The scattering length of the potential e^(−r) + r²e^(−2r) in the s wave, bounded by its Born series

In the continuum in three dimensions, H = −∇² + g v(r) (ħ = 1, mass ½), with v(r) = e^(−r) + r²e^(−2r). At zero energy and ℓ = 0 the radial function R approaches 1 − a/r. How tightly do N Born terms confine a at g = 25 and g = −0.61, and what changes with v multiplied by e^(−r)?

Bounds are rounded outwards (lower ones down, upper ones up), as is the limit on the eigenvalues x, but coefficients in formulas go to the nearest. Percentages, except shares of μ, come from the printed numbers.

Expand r R = Σ(−g)ⁿfₙ from the free solution f₀ = r. Later orders are bounded and solve −fₙ₊₁″ = v fₙ with fₙ₊₁(0) = 0. Then a = m₀g − m₁g² + m₂g³ − …, with mₙ = fₙ₊₁(∞).

v f₀ = r e^(−r) + r³e^(−2r)
f₁ = 11/4 − (2 + r)e^(−r) − (3/4 + 9r/8 + 3r²/4 + r³/4)e^(−2r)
m₀ = 11/4 = 2.75
v f₁ = 11e^(−r)/4 − (2 + r − 11r²/4)e^(−2r) − (3/4 + 9r/8 + 11r²/4 + 5r³/4)e^(−3r) − (3r²/4 + 9r³/8 + 3r⁴/4 + r⁵/4)e^(−4r)
f₂ = 816341/331776 − 11e^(−r)/4 − (9/32 + 9r/8 + 11r²/16)e^(−2r) + (40/81 + 175r/216 + 7r²/12 + 5r³/36)e^(−3r) + (315/4096 + 477r/2048 + 81r²/256 + 57r³/256 + 11r⁴/128 + r⁵/64)e^(−4r)
m₁ = 816341/331776 ≈ 2.460519
m₂ ≈ 2.378368, m₃ ≈ 2.321742, m₄ ≈ 2.269967, m₅ ≈ 2.219919, m₆ ≈ 2.171070

These are moments of a positive measure μ on the eigenvalues x of the Birman–Schwinger kernel K = √v (−∇²)⁻¹ √v, and a = ∫ g dμ/(1 + gx). Here Tr K = 11/8 = 1.375, which exceeds each x, so 0 < x < 1/0.72. For g > −0.72, Jensen's inequality for dμ shows that (11g/4)/(1 + 816341g/912384) is below a for repulsion and above it for attraction. For x dμ it gives a ≤ 11g/4 − (816341g²/331776)/(1 + 0.966612g). For (1 − 0.72x)dμ, whose mean is (m₁ − 0.72m₂)/(m₀ − 0.72m₁) ≈ 0.764588, it gives a ≥ 2.17672g/(1 + 0.764588g) + 0.573283g/(1 + 25g/18). With m₀m₂ − m₁² ≈ 0.48636, m₀m₃ − m₁m₂ ≈ 0.53277 and m₁m₃ − m₂² ≈ 0.056054, the two-point Gauss rule sharpens the first formula to (11g/4 + 0.551897g²)/(1 + 1.09542g + 0.115252g²). Decimals are shown rounded, while these formulas, the Born sums and the bounds use unrounded ones. The tables use such rules for N moments, fixing nodes at the ends of the range as needed (Radau, Lobatto), and gaps are relative to a as found by direct integration.

At g = 25 the series diverges, its radius being below m₀/m₁ ≈ 1.118:
N | Born sum | lower | upper | gap
1 | 68.75 | 1.92 | 68.8 | 1490%
2 | −1469 | 2.94 | 25.8 | 511%
3 | 35690 | 3.10 | 7.65 | 102%
4 | −871200 | 4.11 | 7.24 | 70%
5 | 2.130×10⁷ | 4.14 | 4.75 | 14%
6 | −5.207×10⁸ | 4.431 | 4.73 | 6.7%
7 | 1.273×10¹⁰ | 4.433 | 4.494 | 1.4%
Direct integration (uncertified) gives 4.476, so the upper bound has 88% of the slack at N = 4.

At g = −0.61 the sector has no bound state, since 0.61 < 0.72:
N | Born sum | lower | upper | gap
1 | −1.677 | −10.98 | −1.67 | 237%
2 | −2.593 | −7.68 | −3.69 | 102%
3 | −3.133 | −4.78 | −3.908 | 22%
4 | −3.454 | −4.028 | −3.92909 | 2.5%
5 | −3.646 | −3.9322 | −3.929576 | 0.067%
6 | −3.760 | −3.929674 | −3.92959194 | 0.0021%
Direct integration (uncertified) gives −3.92959214, so the four-term sum misses by 12% and the Gauss rule by 0.013%.

With v multiplied by e^(−r):
v f₀ = r e^(−2r) + r³e^(−3r)
f₁ = 113/324 − (1/4 + r/4)e^(−2r) − (8/81 + 2r/9 + 2r²/9 + r³/9)e^(−3r)
m₀ = 113/324 ≈ 0.3487654
v f₁ = 113e^(−2r)/324 + 113r²e^(−3r)/324 − (1/4 + r/4)e^(−4r) − (8/81 + 2r/9 + 17r²/36 + 13r³/36)e^(−5r) − (8r²/81 + 2r³/9 + 2r⁴/9 + r⁵/9)e^(−6r)
f₂ = 21221201/291600000 − 113e^(−2r)/1296 − (113/4374 + 113r/2187 + 113r²/2916)e^(−3r) + (3/128 + r/64)e^(−4r) + (7499/506250 + 43r/1250 + 163r²/4500 + 13r³/900)e^(−5r) + (35/17496 + 53r/5832 + r²/54 + 19r³/972 + 11r⁴/972 + r⁵/324)e^(−6r)
m₁ ≈ 0.07277504
m₂ ≈ 0.01637496, m₃ ≈ 0.003722195
Now Tr K = 35/108 ≈ 0.32407 and Tr K² = 2362051/43740000 ≈ 0.054002, so 0 < x < 1/4.3. For g > −4.3, 0.0500130g/(1 + 0.0659374g) + 0.298752g/(1 + 10g/43) ≤ a ≤ 113g/324 − 0.0727750g²/(1 + 0.225008g). At g = 25 that is 1.56 ≤ a ≤ 1.86, around the integrated 1.678, a gap of 18% instead of 102%. The Gauss rule (113g/324 + 0.0167550g²)/(1 + 0.256706g + 0.00661421g²) gives a ≥ 1.661. Numerically, the largest x is 1/4.390 instead of 1/1.022, and its share of μ 90% again.